Three proposed lower bounds for three attracting masses, 1, 1 and 7

In the 3D continuum (ħ = 1), three particles with masses 1, 1 and 7 have
H = p₁²/2 + p₂²/2 + p₃²/14 − 5/r₁₂ − 2/r₁₃ − 2/r₂₃.
E is the bottom of the spectrum at zero total momentum, with no exchange symmetry imposed.
Test these claims.
(a) Replace each −g/r by its tangent in r², −3g/(2d) + gr²/(2d³), with g/d³ = mᵢmⱼ. All six modes then have frequency √9, so E ≥ 3√9 − 1.5·(25^(1/3) + 28^(1/3) + 28^(1/3)).
(b) With reduced masses 1/2, 7/8 and 7/8, no pair can lie below its own ground state, so E ≥ −25/4 − 7/4 − 7/4.
(c) The local energy of exp(−5r₁₂/2 − 7r₁₃/4 − 7r₂₃/4) is −39/4 − (35/8)·cos θ₁ − (35/8)·cos θ₂ − (7/16)·cos θ₃, with θᵢ the angle at i. A triangle's cosines sum to at most 3/2, at 60°, so E ≥ −39/4 − (35/8 + 35/8 + 7/16)/2.

Final and intermediate bounds are rounded outwards (lower ones down, upper ones up) unless marked otherwise, with their coefficients rounded in the safe direction. The gap comes from the printed bounds.

1. A trial state. Any state's mean energy bounds E from above. Put r₁₂ = x + y, r₁₃ = x + z, r₂₃ = y + z, with volume r₁₂r₁₃r₂₃ dx dy dz. For the weight exp(−αx − βy − γz), let Π = αβγ. In units of 1/Π³, the overlap (the integral of 1) is 2(α + β + γ)(αβ + αγ + βγ) − 4Π, and the integral of 1/r₁₂ is 2α²β² + (α + β + γ)Π. By parts, ψ = e^(−F) has ⟨p²⟩ = ⟨∇²F⟩/2. Take ψ = exp(−r₁₂/2 − r₁₃/2 − r₂₃/2).
ψ² has (α, β, γ) = (2, 2, 2), Π = 8 and overlap 2·6·12 − 4·8 = 112. 1/r₁₂ gives 2·4² + 48 = 80, 1/r₁₃ gives 2·4² + 48 = 80 and 1/r₂₃ gives 2·4² + 48 = 80.
Then p₁² gives (1/2)·80 + (1/2)·80 = 80, p₂² gives (1/2)·80 + (1/2)·80 = 80 and p₃² gives (1/2)·80 + (1/2)·80 = 80. The kinetic energy is (1/2)·80 + (1/2)·80 + (1/14)·80 = 600/7 and the net attraction is 5·80 + 2·80 + 2·80 = 720.
Multiplying the exponents by λ gives ⟨H⟩ ≤ 0.76531λ² − 6.4285λ. At λ ≈ 4.200, E ≤ −6.4285²/(4·0.76531) ≤ −13.49.

2. A bound that holds. Each of these momenta is conjugate to its pair's separation, and is squared using p₁ + p₂ + p₃ = 0:
k₁₂ = p₁/2 − p₂/2, k₁₂² = p₁²/2 + p₂²/2 − p₃²/4
k₁₃ = 0.55p₁ − 0.45p₃, k₁₃² = 0.55p₁² − 0.2475p₂² + 0.45p₃²
k₂₃ = 0.55p₂ − 0.45p₃, k₂₃² = −0.2475p₁² + 0.55p₂² + 0.45p₃²
The kinetic energy is at least 0.815k₁₂² + 0.305k₁₃² + 0.305k₂₃², term by term:
p₁²: (1/2)·0.815 + 0.55·0.305 − 0.2475·0.305 ≤ 1/2
p₂²: (1/2)·0.815 − 0.2475·0.305 + 0.55·0.305 ≤ 1/2
p₃²: −(1/4)·0.815 + 0.45·0.305 + 0.45·0.305 ≤ 1/14
As ak² − g/r ≥ −g²/(4a), E ≥ −(25/0.815 + 2·4/0.305)/4 ≥ −14.23.

3. The claims.
(a) comes to −4.50 (rounded down), and is false: the trial state lies at least 8.99 below it. −1/r is concave in r², so its tangents lie above it, and the number is an upper bound.
(b) comes to −9.75, and is false: the trial state lies at least 3.74 below it. At zero total momentum the pairs' kinetic energies add up to the total only with the weights (mᵢ + mⱼ)/9, which are 2/9, 8/9 and 8/9.
(c) comes to −14.34 (rounded up). That's true, as E ≥ −14.23, but the argument fails. With unequal weights the equilateral triangle isn't the worst: the cosine terms reach 35/8 + 35/8 − 7/16 ≈ 8.313, not 4.594.

Result: −14.23 ≤ E ≤ −13.49. The gap is 5.5% of the trial state's total binding, 13.49.